Local energies of the bond-alternating XXZ chain

Each cell n ∈ ℤ has two spins ½, with Pauli matrices (Xₙ, Yₙ, Zₙ) and (X′ₙ, Y′ₙ, Z′ₙ), and

H = Σₙ [XₙX′ₙ + YₙY′ₙ + ZₙZ′ₙ + 0.5 (X′ₙXₙ₊₁ + Y′ₙYₙ₊₁) + 0.25 Z′ₙZₙ₊₁].

Bound the ground-state energy per cell, e, by Barta's inequality with Jastrow functions.

Bounds are rounded outwards (lower ones down, upper ones and ⟨H⟩ up), but a fraction's decimal after ≈ is rounded to the nearest. Gaps come from the printed bounds.

Turning sites 1, 2, 3, 4, … by π about z leaves no positive off-diagonal element. The ground state is then nonnegative, so for any ψ > 0, e is an average of the local energy Hψ/ψ per cell over configurations, and at least its minimum. A pattern lists the sites in the order 1, 1′, 2, … and repeats.

For ψ = 1 the local energy is 1.25 on ↑↑, −4.25 on ↑↓, −1.5 on ↑↑↑↓, −0.25 on ↑↑↓↓, −2.75 on ↑↓↓↑ and −3.25 on ↑↓↑↓↓↑, and a search of all patterns finds nothing lower than −4.25.

For ψ = Πₙ u^((1/2) ZₙZ′ₙ) v^((1/2) Z′ₙZₙ₊₁), lowering Zₙ and raising Z′ₙ multiplies ψ by v^(−Z′ₙ₋₁ + Zₙ₊₁); lowering Z′ₙ and raising Zₙ₊₁, by u^(−Zₙ + Z′ₙ₊₁) (with the values before the move).

pattern | local energy | at u = 5/9, v = 9/10
↑↑ | 1.25 | 1.2500
↑↓ | −1.25 − 2v² − u² | −3.1786
↑↑↑↓ | −1.5 | −1.5000
↑↑↓↓ | 0.75 − u⁻² | −2.4900
↑↓↓↑ | −0.75 − 2v⁻² | −3.2191
↑↓↑↓↓↑ | −2.25 − (2/3)v⁻² − (1/3)u² | −3.1759

Each piece of the local energy depends on at most four consecutive spins, so a configuration is a path through overlapping words, and the lowest is a cycle. The table shows a few, including the lowest from a search of them all, the pattern ↑↓↓↑, so e ≥ −1043/324 ≈ −3.2191.

A matrix-product state of bond dimension 16 gives e ≤ −3.0772. Each row below optimizes one factor for every product of z components of its type and of even degree. Distances count places in the order above. The factors printed above were simplified, so a row of the same type can do better. A gap is the distance to −3.0772 as a fraction of |e| ≈ 3.0772.

products | factors | e ≥ | gap | some lowest patterns | ⟨H⟩ in ψ | time
pairs, distance ≤ 1 | 2 | −3.164 | 2.8% | ↑↓, ↓↑, ↑↑↓↓ | −2.549 | 0.01 s
pairs, distance ≤ 2 | 4 | −3.164 | 2.8% | ↑↓, ↓↑, ↑↑↓↓ | −2.372 | 0.01 s
pairs, distance ≤ 3 | 6 | −3.105 | 0.90% | ↑↓, ↓↑, ↑↑↓↓ | −2.748 | 0.01 s
pairs, distance ≤ 4 | 8 | −3.104 | 0.87% | ↑↓, ↓↑, ↑↑↓↓ | −2.740 | 0.03 s
pairs, distance ≤ 5 | 10 | −3.103 | 0.84% | ↑↓, ↓↑, ↑↑↓↓ | −2.741 | 0.09 s
pairs, distance ≤ 6 | 12 | −3.103 | 0.84% | ↑↓, ↓↑, ↑↑↓↓ | not computed | 0.3 s
degree ≤ 4, distance ≤ 3 | 8 | −3.090 | 0.42% | ↑↓, ↓↑, ↑↓↓↑ | −2.633 | 0.04 s
degree ≤ 4, distance ≤ 4 | 16 | −3.090 | 0.42% | ↑↓, ↓↑, ↑↑↑↓↓↓ | −2.674 | 0.2 s

So local energies and that state give −3.090 ≤ e ≤ −3.0772. The lower bound comes from the optimized factors of the row “degree ≤ 4, distance ≤ 3”, by a separate certificate that is not printed. For comparison, locally translation-invariant density matrices on eight spins give e ≥ −3.0793 (0.7 s), a gap of 0.0021, which is 6.1 times narrower than the 0.0128 of local energies. Altogether, with those density matrices, −3.0793 ≤ e ≤ −3.0772.